Stark shift of formyl iodide at 15 kV/cm

Treat formyl iodide (SMILES O=CI) as a rigid rotor with principal axes a, b and c, ignoring nuclear spin. Its calculated dipole (B3LYP/def2-TZVPPD) is 0.18 D along the a axis and 1.65 D along the b axis. With no angular momentum about the field, a state is a function of the field's direction n = (x, y, z) in the frame (a, b, c). In GHz, with its rounded rotational constants, a coupling of 0.5034 per D·kV/cm and L = −i n×∇ on the unit sphere,

H = 73.14 L_x² + 3.048 L_y² + 2.926 L_z² − 1.4x − 12.5y.

Bound its lowest eigenvalue E, and how well 15 kV/cm orients the dipole. All claims are about this model, not about experiment.

Bounds, including derived ones and any figure marked "at least", are rounded outwards (lower ones down, upper ones up), and the field term's minimum is rounded down. Gaps and percentages come from the printed bounds.

The field term alone gives E ≥ −12.5782. To use the kinetic energy, take Barta's bound E ≥ min Hψ/ψ with ψ = exp(k·n). The linear part of this local energy is (5.974k_x − 1.4)x + (76.066k_y − 12.5)y, when k_z = 0, and the rest is −73.14(n×k)_x² − 3.048(n×k)_y² − 2.926(n×k)_z². Cancelling the linear part, with k ≈ (0.234, 0.164, 0), proves E ≥ −2.15. The better choice k = (0.15, 0.15, 0) has

Hψ/ψ ≈ −0.504x − 1.09y − 0.066x² + 0.132xy − 0.066y² − 1.714z².

Add 1.72(x² + y² + z² − 1), which is zero, and complete the squares:

1.654(x + 0.0398y − 0.1523)² + 1.652(y − 0.324)² + 0.00577z² − 1.932.

Done in exact fractions, this gives E ≥ −1.94.

From above, k = (0.21, 0.163, 0) has |⟨n⟩| = coth 2|k| − 1/(2|k|) = 0.173972, with |k| = 0.265836, and energy (0.173972/0.265836)(2.987·0.21² + 38.033·0.163² − 1.4·0.21 − 12.5·0.163). Hence E ≤ −0.7782.

For a convergent ladder, keep the spherical harmonics up to J, and within the rest replace the field term by its minimum, about −12.5782. That lowers H and leaves only shell J + 1 coupled; higher shells lie above 2.926(J + 2)(J + 3) − 12.5782. At J = 0 the coupled levels solve E = −1.4²/[3(−6.60 − E)] − 12.5²/[3(63.49 − E)], the rest of shell 1 lies at 63.61, and the bound is the least of all these.

J | lower | Ritz (upper) | gap/|E| | time
0 | −6.8 | 0 | 867% | 5 ms
1 | −0.791 | −0.774 | 2.2% | 4 ms
2 | −0.78417 | −0.78406 | 0.014% | 5 ms
3 | −0.78413909 | −0.78413872 | 4.7×10⁻⁵% | 6 ms
4 | −0.78413905 | −0.78413904 | 1.3×10⁻⁶% | 7 ms

So the exponentials miss E by 147% from below and 0.76% from above, and the ladder passes them at J = 1 and J = 2. Second-order perturbation theory, −(1.4²/5.974 + 12.5²/76.066)/3 = −0.79408, is too low by at least 0.0099. Harmonic libration about the field, with quanta 8.579 and 42.64, gives half their sum less 12.5782, or 13.0313, too high by at least 13. Taken alone, the dipole along a gives [−0.10794, −0.10793] and the dipole along b gives [−0.68462, −0.68461]; their sum is too low by at least 0.0084.

E is concave in the field, and its slope against the relative field is −√(1.4² + 12.5²)⟨cos⟩, for the angle between dipole and field. At 14.85 and 15.15 kV/cm it is at least −0.76872 and −0.79972, against at most −0.78413 midway. So (−0.76872 + 0.78413)/0.01 ≤ √(1.4² + 12.5²)⟨cos⟩ ≤ (−0.78413 + 0.79972)/0.01, and for formyl iodide ⟨cos⟩ lies in [0.1225, 0.1240]. The last Ritz state has ⟨n⟩ = (0.141, 0.108, 0), uncertified, for a dipole along (0.111, 0.994, 0). The next eigenvalue of this H, 5.974 above E without a field, lies in [5.646313, 5.646314] by the last row's matrices, which is 6.43045 to 6.43046 above it.

Gaps and ratios use the printed bounds unless stated. Intermediate decimals and uncertified values are each rounded from full precision, but the libration estimate uses the printed ones. The comparisons with E use the table's best bounds, which are tighter than the worked exponentials'.